Seven quantum particles joined as two 3-cliques linked through 1 particle: bounds from springs

Seven distinguishable particles of mass 1 move in the three-dimensional continuum at zero total momentum. They are bonded along 12, 13, 23, 37, 45, 46, 47, 56, and H = Σpᵢ²/2mᵢ + Σ_bonds v(r), with ħ = 1. Bound the ground-state energy E for v = ln r and v = r⁴.

Bounds are rounded outwards (lower ones down, upper ones up), and the constants in their formulas in the safe direction. Percentages come from the printed numbers.

If the kinetic energy is at least Σap², with each p conjugate to its bond, then E is at least the sum of the lowest levels e(a) of ap² + v. The naive split divides each particle's 1/2m equally among its bonds. Any springs kr²/2 on the bonds give a split that wastes nothing: if their ground state has ⟨r²⟩ = (3/2)D on a bond, then a = kD²/2 and p = Σₗ⟨rₗ·r⟩pₗ/⟨r²⟩ (optimized Hall–Post). In the tables D, a and e are rounded down in turn, and sums count each bond of a row. For k = 1 the normal modes' z = ω² solve (z − 3)²(z² − 4z + 1)(z² − 6z + 7) = 0, and are 0.268, 1.59, 3, 3, 3.73, 4.41, so Σω = ΣD ≈ 9.274.
bonds | naive a | D | a
12, 56 | 1/4 + 1/4 = 1/2 | 1.15470 | 0.66666
13, 23, 45, 46 | 1/4 + 1/6 = 5/12 | 1.11695 | 0.62378
37, 47 | 1/6 + 1/4 = 5/12 | 1.24831 | 0.77913

For v = ln r, scaling gives e(a) ≥ 1.04433 + (ln a)/2. The best springs obey k ∝ 1/D, solved by iteration (0.06 s) and rounded.
bond | naive e | e at k = 1 | tuned k | D | a | e
12 (×2) | 0.6977 | 0.84159 | 0.96 | 1.17041 | 0.65753 | 0.83469
13 (×4) | 0.6065 | 0.80835 | 1 | 1.12536 | 0.63321 | 0.81585
37 (×2) | 0.6065 | 0.91954 | 0.82 | 1.36813 | 0.76742 | 0.91196
Summing over bonds gives E ≥ 5.0344 (naive), 6.75566 (k = 1) and 6.75670 (tuned k). Parabolas α + 0.352 kr²/2 that touch v lie above it, so envelope theory gives Σα + (3/2)Σω ≤ 0.4158 + 13.4887 × √0.352, and E ≤ 8.4186. A Gaussian with variances sD has ⟨H⟩ ≤ 3.3722/s + 4 ln s + 3.6256, so E ≤ 6.9427 at s = 0.843. Write it as exp(−ρ²/4s). Any function of this hyperradius ρ sees at most −0.74938∇² + 8 ln ρ − 7.7095 in 18 dimensions, the operator that reproduces those terms, so E ≤ 6.9059.
Thus 6.75670 ≤ E ≤ 6.9059. Relative to ⟨T⟩ = 4, the three splits fall short by 47%, 3.8% and 3.7%, and the envelope misses by 38%. Tuning the springs closes under 1% of the gap left at k = 1.

For v = r⁴, scaling gives e(a) ≥ 3.79967 a^(2/3). The best springs obey k ∝ D, solved by iteration (0.06 s) and rounded.
bond | naive e | e at k = 1 | tuned k | D | a | e
12 (×2) | 2.393 | 2.89967 | 0.95 | 1.19098 | 0.67375 | 2.92019
13 (×4) | 2.119 | 2.77395 | 0.92 | 1.15920 | 0.61812 | 2.75715
37 (×2) | 2.119 | 3.21725 | 1 | 1.25224 | 0.78405 | 3.23078
Summing over bonds gives E ≥ 17.500 (naive), 23.32964 (k = 1) and 23.33054 (tuned k). Parabolas α + 3.84 kr²/2 that touch v lie below it, so envelope theory gives Σα + (3/2)Σω ≥ −6.627 + 13.549 × √3.84, and E ≥ 19.923. A Gaussian with variances sD has ⟨H⟩ ≤ 3.3875/s + 170.23 s², so E ≤ 23.625 at s = 0.215. Functions of its hyperradius see at most −0.75278∇² + 0.47287 ρ⁴ in 18 dimensions, so E ≤ 23.548.
Thus 23.33054 ≤ E ≤ 23.548. Relative to the best upper bound, the three splits fall short by 26%, 0.93% and 0.92%, and the envelope misses by 15%. Tuning the springs closes under 1% of the gap left at k = 1.